A gap from dropping squares of the density: 5 electrons in 4 orbitals of AsF⁻ at 2.08 Å

AsF⁻, with its nuclei 2.08 Å apart along z. We keep 5 electrons in 4 localized ROHF/def2-TZVP orbitals of the doublet, and freeze the other 38. Filled in the mean field: 1 = σ(As–F), 2 = px(As). Half filled: 3 = py(As). Empty: 4 = σ*(As–F).
H = Σ h_pq E_pq + ½ Σ (pq|rs) (E_pq E_rs − δ_qr E_ps), where E_pq = a†_p↑ a_q↑ + a†_p↓ a_q↓. It is defined by these rounded integrals, in millihartree, with h_pq = h_qp and (pq|rs) = (qp|rs) = (rs|pq). Any others are small, and are set to zero.
h11 = −2197, h22 = −1257, h33 = −1269, h44 = −1348, h14 = 89
(11|11) = 866, (11|22) = 258, (11|33) = 264, (11|44) = 421, (22|22) = 368, (22|33) = 329, (22|44) = 324, (33|33) = 376, (33|44) = 327, (44|44) = 384
(12|12) = 3, (13|13) = 3, (14|14) = 96, (23|23) = 21, (24|24) = 20, (34|34) = 20
(11|14) = −183, (22|14) = 35, (33|14) = 33, (44|14) = −6
(12|24) = 7, (13|34) = 6

The aim is a proved window on the lowest doublet level of one symmetry, with a gap that comes from an operator below H whose levels can be written down. The exact low levels and their states were computed first, by diagonalization. No proof relies on them, but they were used to pose the problem, and help to choose the symmetry, where to start, which bounds to try or keep and when to stop. A ket such as |u2du⟩ is the normalized, spin-adapted configuration with those occupations n1, n2, …, where u and d are single electrons that raise and lower the running spin by ½ (Condon–Shortley phases, creators in orbital order). Numbers are shown rounded, so 0.00 need not be exactly zero, and bounds are rounded outwards. Any number whose inputs aren't all shown comes from unrounded values, and a list of the lowest or largest may stop within a tie.

Setting up
Every term of H conserves the parity of n2 and of n3. E₁ ≤ E₂ ≤ … are the levels of H on the 5 doublet configurations of 5 electrons with n2 even and n3 odd.
Measure energies from ⟨22u0|H|22u0⟩ = 2h11 + 2h22 + h33 + (11|11) + (22|22) + 4(11|22) + 2(11|33) + 2(22|33) − 2(12|12) − (13|13) − (23|23) = −2·2197 − 2·1257 − 1269 + 866 + 368 + 4·258 + 2·264 + 2·329 − 2·3 − 3 − 21 = −4755. The mean field of |22u0⟩, F_pq = h_pq + Σ_r n_r [(pq|rr) − ½(pr|rq)], has F11 = −555.5, F22 = −57.5, F33 = 81 and F44 = 343, with the rest at most 1 in size.
The diagonal energies:
  |22u0⟩ at 0
  ⟨20u2|H|20u2⟩ = 2F44 − 2F22 + (22|22) + (44|44) − 4(22|44) + 2(24|24) = 2·343 + 2·57.5 + 368 + 384 − 4·324 + 2·20 = 297 (px(As)² → σ*²)
  ⟨u2du|H|u2du⟩ = F44 − F11 − (11|44) + 1.5(13|13) + ½(14|14) = 343 + 555.5 − 421 + 1.5·3 + ½·96 = 530 (σ → σ*)
  |u2ud⟩ at 640, |02u2⟩ at 1555

A trial state for E₁
Let ψ be the normalized lowest state in a trial space of selected configurations, with the mean μ (an upper bound), the residual r = (H − μ)ψ and the variance σ² = |r|². Select |22u0⟩. Then μ = 0.0 and σ² = 9670. Adding a configuration f, with residual r and Δ = H_ff − μ, should lower μ by the second-order gain √(Δ²/4 + r²) − Δ/2 ≈ r²/Δ. Each addition cancels its share of σ², but brings new residuals.
Candidates to add:
  |20u2⟩: r = 20, Δ = 297, gain 1.3, share 4%
  |02u2⟩ (σ² → σ*²): r = 96, Δ = 1555, gain 5.9, share 95%
Add |02u2⟩, the best one of these for μ. Then μ = −5.9 and σ² = 730. Instead, |20u2⟩ gives μ = −1.3, σ² = 9190. If the first level is E and the second is at least β > μ, then ⟨(H − E)(H − β)⟩ ≥ 0 gives Temple's bound E ≥ μ − σ²/(β − μ), whose last term is the loss.

Dropping every square
For any occupations ν, put ρ_pp = n_p − ν_p and, for p < q, ρ_pq = E_pq + E_qp. With a and b running over these pairs, H = c + Σ u_a ρ_a + W, where W = ½ Σ (a|b) ρ_a ρ_b and u_pq = h_pq + Σ_r [ν_r (pq|rr) − ½(pr|rq)]. Any part of W with a positive definite matrix is a sum of squares and can be dropped, as in Onsager's argument.
Take ν from |22u0⟩, so that u_pq = F_pq + ½ Σ_r (ν_r − 1)(pr|rq):
  u11 = −555.5 + ½(866 + 3 − 96) = −169
  u22 = −57.5 + ½(3 + 368 − 20) = 118
  u33 = 81 + ½(3 + 21 − 20) = 83
  u44 = 343 + ½(96 + 20 − 384) = 209
  u14 = −1 + ½(−183 + 7 + 6) = −86
There W has the mean ½ Σ (pq|pq)⟨ρ_pq²⟩ = ½·3 + 96 + ½·21 + 20 + ½·20 = 138, so c = −138. The matrix (a|b) is positive definite, by an exact check, so W ≥ 0. That leaves the one-electron operator −119 + Σ u_pq E_pq. Rotating the orbitals within each symmetry to diagonalize u turns its diagonal into −187.6, 118.0, 83.0 and 227.6. The lowest fillings in this sector:
  2210, one doublet: −119 − 2·187.65 + 2·118.0 + 83.0 = −175.3
  2012, one doublet: −175.3 − 2·118.0 + 2·227.65 = 44.0
  1211, two doublets: −175.3 + 187.65 + 227.65 = 240.0
So E₁ ≥ −176 and E₂ ≥ 44. With β = 44, E₁ ≥ −5.9 − 730/49.9 = −20.6.

Keeping the Coulomb terms
For a diagonal bound, keep back C = ½κ Σ (pp|qq) ρ_pp ρ_qq − ½η Σ ρ_pp² from W, and borrow ½ε ρ_pq² for each p < q, with ε large enough that the rest is positive definite given Σ ρ_pp = 0. Since ρ_pq is at most m = 2 − |n_p + n_q − 2| in size, H is at least the diagonal B = c + Σ u_pp ρ_pp + C − Σ |u_pq| m − ½ε Σ m². Scan 21 pairs of κ and η. With β for level 2 of B, these rows have the best pair and some others:
  κ = 0 and η = 0: ε = 0, β = 44
  κ = 0.5 and η = 0: ε = 58.5, β = −269
  κ = 0.8 and η = 0: ε = 289.5, β = −1940
  κ = 1 and η = 5: ε = 6340, β = −47283
  κ = 1 and η = 10: ε = 3122, β = −23153
  κ = 1 and η = 20: ε = 1513, β = −11095.5
  κ = 1 and η = 40: ε = 708.5, β = −5082
With κ = 0 and η = 0, an exact check allows ε = 0, and B is lowest in this sector for these occupations:
  2210, one doublet: −138 + 0 + 0 − 172 + 0 = −310
  2012, one doublet: −138 + 182 + 0 + 0 + 0 = 44
  1211, two doublets: −138 + 378 + 0 − 172 + 0 = 68
So E₁ ≥ −310 and E₂ ≥ 44. So E₁ ≥ −5.9 − 730/49.9 = −20.6.
Keeping squares within bonds was also tried, and gives β = −142 (computed), so it isn't used. Treating the lowest few configurations exactly was also tried, and gives β = 68 in the best try (computed), but the simpler bounds above are kept.

Improving the trial state for E₁
Candidates to add:
  |20u2⟩: r = 0.998·20 − 0.061·3 = 19.8, Δ = 303, gain 1.3, share 54%
  |u2ud⟩: r = 0.0614·212 − 0.998·2.4 = 10.6, Δ = 646, gain 0.17, share 15%
  |u2du⟩: r = 0.061·131 + 0.998·7.1 = 15, Δ = 536, gain 0.42, share 31%
Add |20u2⟩ and |u2du⟩, the best two of these for the window. Then μ = −7.60 and σ² = 74.0. So E₁ ≥ −7.60 − 74.0/51.6 = −9.04. Stop short of the aim, a window of at most 0.1 on E₁, as at most two more configurations could mix in.

Result
So E₁ lies in [−9.04, −7.6], a window of 1.44. Diagonalization gives E₁ = −7.722 and E₂ = 298 (computed).
Temple's loss with each β, for the states with σ² = 730 and 74.0:
  no squares kept, β = 44: 15 and 1.4
  Coulomb terms, β = 44: 15 and 1.4
  the exact E₂, β = 298: 2.4 and 0.24

A second case: 5 electrons in 4 orbitals of AsF⁻ at 2.08 Å

AsF⁻, with its nuclei 2.08 Å apart along z. We keep 5 electrons in 4 localized ROHF/def2-TZVP orbitals of the doublet, and freeze the other 38. Filled in the mean field: 1 = s(As), 2 = px(As). Half filled: 3 = py(As). Empty: 4 = σ*(As–F).
Now H has these integrals:
h11 = −1931, h22 = −1427, h33 = −1431, h44 = −1278, h14 = 11
(11|11) = 448, (11|22) = 383, (11|33) = 386, (11|44) = 371, (22|22) = 368, (22|33) = 329, (22|44) = 324, (33|33) = 376, (33|44) = 327, (44|44) = 384
(12|12) = 83, (13|13) = 83, (14|14) = 67, (23|23) = 21, (24|24) = 20, (34|34) = 20
(11|14) = −13, (22|14) = 4, (33|14) = 4, (44|14) = 22
(12|24) = 7, (13|34) = 6

The aim is a proved window on the lowest doublet level of one symmetry, with a gap that comes from an operator below H whose levels can be written down. Again the exact levels and states were used to pose the problem, and help to choose the symmetry, where to start, which bounds to try or keep and when to stop.

Setting up
Every term of H conserves the parity of n2 and of n3. E₁ ≤ E₂ ≤ … are the levels of H on the 5 doublet configurations of 5 electrons with n2 even and n3 odd.
Measure energies from ⟨22u0|H|22u0⟩ = 2h11 + 2h22 + h33 + (11|11) + (22|22) + 4(11|22) + 2(11|33) + 2(22|33) − 2(12|12) − (13|13) − (23|23) = −2·1931 − 2·1427 − 1431 + 448 + 368 + 4·383 + 2·386 + 2·329 − 2·83 − 83 − 21 = −4639. The mean field of |22u0⟩ has F11 = −455.5, F22 = −57.5, F33 = 83 and F44 = 342.
The lowest diagonal energies:
  |22u0⟩ at 0
  ⟨20u2|H|20u2⟩ = 2F44 − 2F22 + (22|22) + (44|44) − 4(22|44) + 2(24|24) = 2·342 + 2·57.5 + 368 + 384 − 4·324 + 2·20 = 295 (px(As)² → σ*²)
  ⟨u2ud|H|u2ud⟩ = F44 − F11 − (11|44) − ½(13|13) + 1.5(14|14) + (34|34) = 342 + 455.5 − 371 − ½·83 + 1.5·67 + 20 = 505.5 (s(As) → σ*)
  |u2du⟩ at 584.5

A trial state for E₁
Select |22u0⟩. Then μ = 0.0 and σ² = 4940.
Candidates to add:
  |20u2⟩: r = 20, Δ = 295, gain 1.3, share 8%
  |02u2⟩ (s(As)² → σ*²): r = 67, Δ = 1077, gain 4.2, share 91%
Add |02u2⟩, the best one of these for μ. Then μ = −4.15 and σ² = 290. Instead, |20u2⟩ gives μ = −1.3, σ² = 3810.

Dropping every square
Take ν from |22u0⟩, so that u_pq = F_pq + ½ Σ_r (ν_r − 1)(pr|rq):
  u11 = −455.5 + ½(448 + 83 − 67) = −223.5
  u22 = −57.5 + ½(83 + 368 − 20) = 158
  u33 = 83 + ½(83 + 21 − 20) = 125
  u44 = 342 + ½(67 + 20 − 384) = 193.5
  u14 = −14
There W has the mean ½ Σ (pq|pq)⟨ρ_pq²⟩ = ½·83 + 67 + ½·21 + 20 + ½·20 = 149, so c = −149. The matrix (a|b) is positive definite, by an exact check, so W ≥ 0. That leaves the one-electron operator −143 + Σ u_pq E_pq. Rotating the orbitals within each symmetry to diagonalize u turns its diagonal into −224.0, 158.0, 125.0 and 194.0. The lowest fillings in this sector:
  2210, one doublet: −143 − 2·223.97 + 2·158.0 + 125.0 = −149.9
  2012, one doublet: −149.9 − 2·158.0 + 2·193.97 = −78.0
  1211, two doublets: −149.94 + 223.97 + 194.0 = 268.0
So E₁ ≥ −150 and E₂ ≥ −78. With β = −78, which isn't above μ, there's no bound yet.

Keeping the Coulomb terms
Scan 21 pairs of κ and η. With β for level 2 of B, these rows have the best pair and some others:
  κ = 0 and η = 0: ε = 0, β = −78
  κ = 0.5 and η = 10: ε = 0, β = −14
  κ = 0.8 and η = 10: ε = 0, β = 48
  κ = 1 and η = 5: ε = 56, β = −198
  κ = 1 and η = 10: ε = 0, β = 90
  κ = 1 and η = 20: ε = 0, β = 50
  κ = 1 and η = 40: ε = 0, β = −30
With κ = 1 and η = 10, an exact check allows ε = 0, and B is lowest in this sector for these occupations:
  2210, one doublet: −149 + 0 + 0 − 28 + 0 = −177
  2012, one doublet: −149 + 71 + 168 + 0 + 0 = 90
  1211, two doublets: −149 + 417 + 35 − 28 + 0 = 275
So E₁ ≥ −177 and E₂ ≥ 90. With β = 90, E₁ ≥ −4.152 − 290/94.2 = −7.24.

Giving the squares back to the lowest configurations
On |22u0⟩ and |20u2⟩, B is −177 and 90, whereas H_ff is 0 and 295. On the rest, B ≥ 274.
Let i and j run over a model space, and on the span of the other configurations let H be at least a diagonal matrix with entries b_f > e. Completing the square in their amplitudes folds them into the effective Hamiltonian M_ij = H_ij − Σ_f H_if H_fj/(b_f − e) (Löwdin's partitioning). As H − e has no more negative eigenvalues than M − e, and M falls as e rises, level k is at least the lesser of e and M's k-th eigenvalue.
Fold into |22u0⟩ and |20u2⟩, with b_f = B_f and e = 265. This e is a round value near the best one, which was found numerically. The largest terms:
  |u2ud⟩: couplings −3.7, 8.6; H_ff = 505.5, b_f − e = 10
  |u2du⟩: couplings 6.4, 4.9; H_ff = 584.5, b_f − e = 10
  |02u2⟩: couplings 67, 83; H_ff = 1077, b_f − e = 532
Then:
  M11 = 0 − 67²/532 − 6.4²/10 − 3.7²/10 = −14
  M22 = 295 − 83²/532 − 8.6²/10 − 4.9²/10 = 272
  M12 = 20 − 67·83/532 + 3.7·8.6/10 − 6.4·4.9/10 = 10
M's lower triangle:
  |22u0⟩: −14
  |20u2⟩: 10, 272.3
Its eigenvalues are −14 and 273. So E₂ ≥ 265. With β = 265, E₁ ≥ −4.15 − 290/269 = −5.23.
Keeping squares within bonds was also tried, and gives β = −93 (computed), so it isn't used.

Improving the trial state for E₁
Candidates to add:
  |20u2⟩: r = 0.998·20 − 0.062·83 = 14.8, Δ = 299, gain 0.73, share 76%
  |u2du⟩: r = 0.998·6.4 + 0.062·31 = 8.3, Δ = 589, gain 0.12, share 24%
Add both. Then μ = −5.0074 and σ² = 5.55. So E₁ ≥ −5.0074 − 5.55/270 = −5.0280.

Result
So E₁ lies in [−5.028, −5.0074], a window of 0.0206. Diagonalization gives E₁ = −5.01836 and E₂ = 286 (computed).
Temple's loss with each β, for the states with σ² = 290 and 5.55:
  no squares kept, β = −78: no bound
  Coulomb terms, β = 90: 3.1 and 0.058
  folding, β = 265: 1.1 and 0.021
  the exact E₂, β = 286: 1.0 and 0.019